Ising model on the square-octagon lattice, with J₁, J₂, J₃, J₄ and h

The infinite square-octagon lattice consists of the integer points (x, y) with exactly one coordinate divisible by 3, with metric R² = x² + y². Each site has a spin σ = ±1, and H = Σ J σᵢσⱼ − Σ h σᵢ, counting each pair once, with couplings labelled by symmetry class.

class | R² | example | pairs per site
1 | 1 | (1,0) to (2,0) | 1/2
2 | 2 | (1,0) to (0,1) | 1
3 | 4 | (−1,0) to (1,0) | 1/2
4 | 5 | (2,0) to (0,1) | 2

Bound the ground-state energy per site, E₀, for (J₁, J₂, J₃, J₄, h) = (5, −2, 5, 1, 8), (−6, 1, 6, 1, 1), (4, 2, 1, −1, 5), (4, 2, 1, 1, 5), (5, 3, −1, 1, 14) and (5, 2, −1, 1, 6).

With spatial averages M = ⟨σ⟩ and C = ⟨σᵢσⱼ⟩, the energy per site is E = (1/2)J₁C₁ + J₂C₂ + (1/2)J₃C₃ + 2J₄C₄ − hM. An inequality that holds in every state of a small cluster can be averaged over all the cluster's symmetry images. That makes it a linear constraint on these moments in any configuration, periodic or not. Below, a, b, c, … are the values on a cluster's sites, in order, and brackets give the classes of their pairs. Each step adds a constraint that the last optimum violates, and minimizes E again. The steps were picked from a wider search, with the final certificate known.

For (5, −2, 5, 1, 8), E = −8M + (5/2)C₁ − 2C₂ + (5/2)C₃ + 2C₄. Term by term, E ≥ −17 at the moments (M, C₁, C₂, C₃, C₄) = (1, −1, 1, −1, −1).
On the pair a (−1,0), b (1,0) [in class 3], L₁ = ⟨(1−a)(1−b)⟩ = 1 − 2M + C₃ ≥ 0. It was −2 at the last optimum; now linear programming gives E ≥ −12 at (1, −1, 1, 1, −1).
On (2,0), (0,1) [in class 4], L₂ = ⟨(1−a)(1−b)⟩ = 1 − 2M + C₄ ≥ 0. It was −2; now E ≥ −9 at (0, −1, 1, −1, −1).
On the right triangle a (−1,0), b (1,0), c (0,1) [ac, bc in class 2; ab in 3], ⟨(a+b−c)²⟩ = 3 − 4C₂ + 2C₃ ≥ 1, as the sum is odd, so L₃ = 1 − 2C₂ + C₃ ≥ 0. It was −2; now E ≥ −8 at (1, −1, 1, 1, 1).
On (1,0), (2,0) [in class 1], L₄ = ⟨(1−a)(1−b)⟩ = 1 − 2M + C₁ ≥ 0. It was −2; now E ≥ −7 at (0, −1, 0, −1, −1).
On (−1,0), (1,0), (0,2) [ab in 3; ac, bc in 4], (a+b+c)² ≥ 1 gives L₅ = 1 + C₃ + 2C₄ ≥ 0. It was −2; now E ≥ −17/3 at (1/3, −1/3, 1/3, −1/3, −1/3).
The certificate is E + 17/3 = (5/6)L₁ + (2/3)L₂ + L₃ + (5/2)L₄ + (2/3)L₅, in which no term is negative. From above, a search of periodic cells suggests σ = −1 only where x − y ≡ 1, 5 mod 9 (12-site cell). Per cell 4 of 6, 4 of 12, 4 of 6 and 16 of 24 pairs are antiparallel, which matches the optimum, so E₀ = −17/3.
Relative to the ordering energy (a uniformly random configuration’s energy minus this one’s), 17/3, the gap went 200%, 112%, 59%, 41%, 24%, 0, and dropping one constraint reopens it to 15% (L₁), 24% (L₂), 24% (L₃), 41% (L₄) or 24% (L₅). For general couplings the multipliers are (2J₂ + 2J₃ + h − J₁ − 4J₄)/6 on L₁, (2J₄ + h − J₁ − J₂ − J₃)/3 on L₂, −J₂/2 on L₃, J₁/2 on L₄ and (J₁ + J₂ + J₃ + 4J₄ − h)/6 on L₅. Varying h alone, the proof holds for 6 ≤ h ≤ 12. Below 6 the structure is beaten by σ = −1 only where x + y ≡ 1 mod 3 (4-site cell), with moments (0, −1, 0, −1, 0). Above 12 it is beaten by σ = +1 everywhere, with moments (1, 1, 1, 1, 1).

For (−6, 1, 6, 1, 1), E = −M − 3C₁ + C₂ + 3C₃ + 2C₄. With L₁ to L₅, E ≥ −7 at (0, 1, −1, −1, 0).
On the sites of L₃, (a+b+c)² ≥ 1 gives L₆ = 1 + 2C₂ + C₃ ≥ 0. It was −2; now E ≥ −6 at (0, 1, 0, −1, 0).
The certificate is E + 6 = (1/2)L₁ + L₅ + (1/2)L₆ + 3(1 − C₁) + (1 + C₃). Take σ = −1 only where x − y ≡ 1, 2 mod 6 (8-site cell). Per cell 0 of 4, 4 of 8, 4 of 4 and 8 of 16 pairs are antiparallel, which matches the optimum, so E₀ = −6.
Relative to the ordering energy, 6, the gap went 17%, 0, and dropping one constraint reopens it to 8.3% (L₁), 33% (L₅) or 17% (L₆). The simpler choice of σ = −1 only where x ≡ 1, 2 mod 3 (4-site cell) has moments (0, 1, −1, 1, −1), so the certificate's nonzero terms are L₁ = 2 and 1 + C₃ = 2, and it lies (1/2)·2 + 2 = 3 above the lower bound.

For (4, 2, 1, −1, 5), E = −5M + 2C₁ + 2C₂ + (1/2)C₃ − 2C₄. With L₁ to L₆, E ≥ −13/2 at (1, 1, −1, 1, 1).
On (1,0), (0,1) [in class 2], L₇ = ⟨(1−a)(1−b)⟩ = 1 − 2M + C₂ ≥ 0. It was −2; now E ≥ −11/2 at (0, −1, −1, 1, 1).
The certificate is E + 11/2 = 2L₄ + (1/2)L₆ + (1/2)L₇ + (1/2)(1 + C₂) + 2(1 − C₄). Take σ = −1 only where 3x + y ≡ 0, 1, 5 mod 6 (8-site cell). Per cell 4 of 4, 8 of 8, 0 of 4 and 0 of 16 pairs are antiparallel, which matches the optimum, so E₀ = −11/2.
Relative to the ordering energy, 11/2, the gap went 18%, 0, and dropping one constraint reopens it to 18% (L₄), 18% (L₆) or 18% (L₇). As C₁ = −1 + L₄ − L₇ + (1 + C₂), and C₁ ≥ −1 always, any configuration within ε of E₀ has −1 ≤ C₁ ≤ −1 + 2ε.

For (4, 2, 1, 1, 5), E = −5M + 2C₁ + 2C₂ + (1/2)C₃ + 2C₄. With L₁ to L₇, E ≥ −11/2 at (0, −1, −1, 1, −1).
On (1,0), (2,0), (0,1) [ab in 1; ac in 2; bc in 4], (a+b+c)² ≥ 1 gives L₈ = 1 + C₁ + C₂ + C₄ ≥ 0. It was −2; now E ≥ −23/6 at (1/3, −1/3, −1/3, −1/3, −1/3).
On a (0,−1), b (1,0), c (2,0), d (0,1) [bc in 1; ab, bd in 2; ad in 3; ac, cd in 4], ⟨(a+b+c+d−1)²⟩ = 5 − 8M + 2C₁ + 4C₂ + 2C₃ + 4C₄ ≥ 1, so L₉ = 2 − 4M + C₁ + 2C₂ + C₃ + 2C₄ ≥ 0. It was −4/3; now E ≥ −19/6 at (1/3, −1/3, −1/3, 1, −1/3).
On a (1,0), b (2,0), c (0,1), d (3,1), e (0,2), f (3,2), add these lines, whose means follow the arrows:
  −(e + f) − 2(a + b + c + d) → −10M
  ab + ce + df → 3C₁
  ac + bd → 2C₂
  ad + ae + bc + bf → 4C₄
  cd − ef → 0, in a further class 6′, with R² = 9
Over 2⁶ states the least sum is −5, so L₁₀ = 5 − 10M + 3C₁ + 2C₂ + 4C₄ ≥ 0. It was −4/3; now E ≥ −3 at (1/4, −1/2, −1/2, 1/2, 0).
The certificate is E + 3 = (5/8)L₄ + (1/4)L₇ + (1/2)L₈ + (1/2)L₉ + (1/8)L₁₀. Take σ = −1 only where 2x + 3y ≡ 0, 4 mod 6 (8-site cell). Per cell 3 of 4, 6 of 8, 1 of 4 and 8 of 16 pairs are antiparallel, which matches the optimum, so E₀ = −3.
Relative to the ordering energy, 3, the gap went 83%, 28%, 5.6%, 0, and dropping one constraint reopens it to 12% (L₄), 5.6% (L₇), 17% (L₈), 10% (L₉) or 5.6% (L₁₀). For general couplings the multipliers are (7J₁ − 2J₂ + 5J₃ − 24J₄ + h)/16 on L₄, (6J₂ + h − J₁ − 3J₃ − 8J₄)/8 on L₇, (J₁ + 2J₂ − J₃ − h)/4 on L₈, J₃/2 on L₉ and (8J₄ + h − J₁ − 2J₂ − 3J₃)/16 on L₁₀. Varying h alone, the proof holds for 3 ≤ h ≤ 7. Below 3 the structure is beaten by σ = −1 only where x + y ≡ 1 mod 3 (4-site cell), with moments (0, −1, 0, −1, 0). Above 7 it is beaten by σ = −1 only where x ≡ 1 mod 3 (4-site cell), with moments (1/2, 0, 0, 0, 0).

For (5, 3, −1, 1, 14), E = −14M + (5/2)C₁ + 3C₂ − (1/2)C₃ + 2C₄. With L₁ to L₁₀, E ≥ −15/2 at (1/2, 0, 0, 1, 0).
The certificate is E + 15/2 = (3/2)L₂ + (17/8)L₄ + (11/4)L₇ + (1/8)L₁₀ + (1/2)(1 − C₃). Take σ = −1 only where 3x + y ≡ 1, 5 mod 6 (8-site cell). Per cell 2 of 4, 4 of 8, 0 of 4 and 8 of 16 pairs are antiparallel, which matches the optimum, so E₀ = −15/2.
Relative to the ordering energy, 15/2, dropping one constraint reopens the gap to 20% (L₂), 38% (L₄), 73% (L₇) or 2.2% (L₁₀). As C₁ = −L₂ + (1/4)L₄ − (1/2)L₇ + (1/4)L₁₀, any configuration within ε of E₀ has −(2/3)ε ≤ C₁ ≤ 2ε.

For (5, 2, −1, 1, 6), E = −6M + (5/2)C₁ + 2C₂ − (1/2)C₃ + 2C₄. With L₁ to L₁₀, E ≥ −17/4 at (1/4, −1/2, −1/2, 1, 0).
The certificate is E + 17/4 = (13/16)L₄ + (5/8)L₇ + (3/4)L₈ + (5/16)L₁₀ + (1/2)(1 − C₃). Take σ = −1 only at (0,−1), (3,−1), (0,1), (3,1), (−1,3), (1,3), with periods (6,0), (0,6) (16-site cell). Per cell 6 of 8, 12 of 16, 0 of 8 and 16 of 32 pairs are antiparallel, which matches the optimum, so E₀ = −17/4.
Relative to the ordering energy, 17/4, dropping one constraint reopens the gap to 11% (L₄), 9.8% (L₇), 18% (L₈) or 9.8% (L₁₀). For general couplings the multipliers are (7J₁ − 2J₂ − 24J₄ + h)/16 on L₄, (6J₂ + h − J₁ − 8J₄)/8 on L₇, (J₁ + 2J₂ − h)/4 on L₈, (8J₄ + h − J₁ − 2J₂)/16 on L₁₀ and −J₃/2 on (1 − C₃). Varying h alone, the proof holds for 1 ≤ h ≤ 9. Below 1 the structure is beaten by σ = −1 only where 3x + y ≡ 0, 1, 5 mod 6 (8-site cell), with moments (0, −1, −1, 1, 1). Above 9 it is beaten by σ = −1 only where 3x + y ≡ 1, 5 mod 6 (8-site cell), with moments (1/2, 0, 0, 1, 0).

The searches whose results were kept took 0.5 s.